Ranking 5 shapes of H₅⁴⁺

Shape I: Sites 1–5 are fixed at (0,0,1), (0,0,3), (1,1,0), (1,1,2) and (2,2,3), in units of 0.9/√3.
Shape II: Sites 1–5 are fixed at (0,1,0), (1,0,1), (2,1,0), (2,1,2) and (3,2,1), in units of 0.9/√3.
Shape III: Sites 1–5 are fixed at (0,0,1), (0,0,3), (1,1,0), (1,1,2) and (1,1,4), in units of 0.9/√3.
Shape IV: Sites 1–5 are fixed at (0,0,0), (0,1,1), (1,0,1), (2,1,1) and (3,2,1), in units of 0.9/√2.
Shape V: Sites 1–5 are fixed at (0,0,1), (1,1,0), (2,2,1), (3,3,2) and (4,4,1), in units of 0.9/√3.
Each site holds a proton. An electron in ℝ³ has H = −½Δ − Σ Zᵢ/rᵢ in atomic units, Zᵢ being the 5 charges and rᵢ its distances to them. How do I, II, III, IV and V rank by the ground energy E, and by E + U with the nuclear repulsion U?

Bounds are rounded outwards (lower ones down, upper ones up). Differences and the percentage come from the printed bounds.

First, each one's point group, its repulsion, and the upper bound from an atomic orbital exp(−Zᵢrᵢ) on the best site:
I (Cs): U = 4/0.9 + 2/√1.08 + 1/√2.16 + 2/√2.97 + 1/1.8 is in [8.7654, 8.7655]. Site 4 feels the potential 3/0.9 + 1/1.04 ≈ 4.29, and gives E ≤ −3.50.
II (C₁): U = 5/0.9 + 2/√1.08 + 2/√2.16 + 1/√2.97 is in [9.4211, 9.4212]. Site 3 feels the potential 2/0.9 + 2/1.04 ≈ 4.15, and gives E ≤ −3.45.
III (C₂v): U = 4/0.9 + 3/√1.08 + 2/√2.97 + 1/√4.32 is in [8.9728, 8.9729]. Site 4 feels the potential 2/0.9 + 2/1.04 ≈ 4.15, and gives E ≤ −3.45.
IV (C₁): U = 5/0.9 + 1/√1.62 + 1/√2.43 + 1/1.8 + 1/√4.05 + 1/√5.67 is in [8.4551, 8.4552]. Site 3 feels the potential 3/0.9 + 1/1.8 ≈ 3.89, and gives E ≤ −3.29.
V (C₂h): U = 4/0.9 + 2/√2.16 + 1/1.8 + 2/√5.13 + 1/√8.64 is in [7.5840, 7.5841]. Site 3 feels the potential 2/0.9 + 2/1.47 ≈ 3.58, and gives E ≤ −3.20.

By Lieb's monotonicity theorem, E can't fall if none of the 10 distances shrinks.
E(II) ≤ E(V): sending II's sites 1–5 to V's 1, 2, 3, 5, 4 stretches R₁₃ from 1.04 to 1.47, R₁₄ from 1.47 to 2.94, R₁₅ from 1.72 to 2.26, R₂₄ from 0.9 to 2.26, R₂₅ from 1.47 to 1.8 and R₃₄ from 1.04 to 1.47.
E(III) ≤ E(V): sending III's sites 1–5 to V's 2, 4, 1, 3, 5 stretches R₁₂ from 1.04 to 1.8, R₁₅ from 1.72 to 2.26, R₂₃ from 1.72 to 2.26, R₃₄ from 1.04 to 1.47, R₃₅ from 2.08 to 2.94 and R₄₅ from 1.04 to 1.47.

Write E = −k²/2. Relative to −½Δ + k²/2, each k/rᵢ has the eigenvalue 1/n on the nth shell of Sturmians (hydrogen orbitals with exponent k) about its site. Raising these to 1/(N+1) past shell N can only strengthen the attraction, and dropping them only weaken it, so finite matrices enclose E (Birman–Schwinger). The table has these enclosures, and how many of the 10 pairs they order.
N | I | II | III | IV | V | by E | by E+U | time
2 | [−4.49, −3.62] | [−4.68, −3.92] | [−4.54, −3.67] | [−4.40, −3.43] | [−4.08, −2.94] | 0 | 1 | 40 ms
4 | [−4.368, −4.311] | [−4.581, −4.533] | [−4.407, −4.342] | [−4.21, −4.10] | [−3.82, −3.68] | 9 | 10 | 70 ms
6 | [−4.358, −4.342] | [−4.572, −4.558] | [−4.396, −4.379] | [−4.191, −4.166] | [−3.797, −3.767] | 10 | 10 | 0.2 s
9 | [−4.3543, −4.3489] | [−4.5685, −4.5634] | [−4.3916, −4.3860] | [−4.1862, −4.1795] | [−3.7905, −3.7825] | 10 | 10 | 2.4 s

With the best bounds above, the differences in E are III − II in [0.171, 0.183], I − III in [0.031, 0.043], IV − I in [0.162, 0.175] and V − IV in [0.389, 0.404]. So II < III < I < IV < V. The widest enclosure is 1.0% of the least difference between II and V, 0.7729. The single orbitals wrongly put I below II and I below III. The differences in E + U are IV − V in [0.467, 0.483], I − IV in [0.135, 0.148], III − I in [0.164, 0.176] and II − III in [0.265, 0.277]. So V < IV < I < III < II.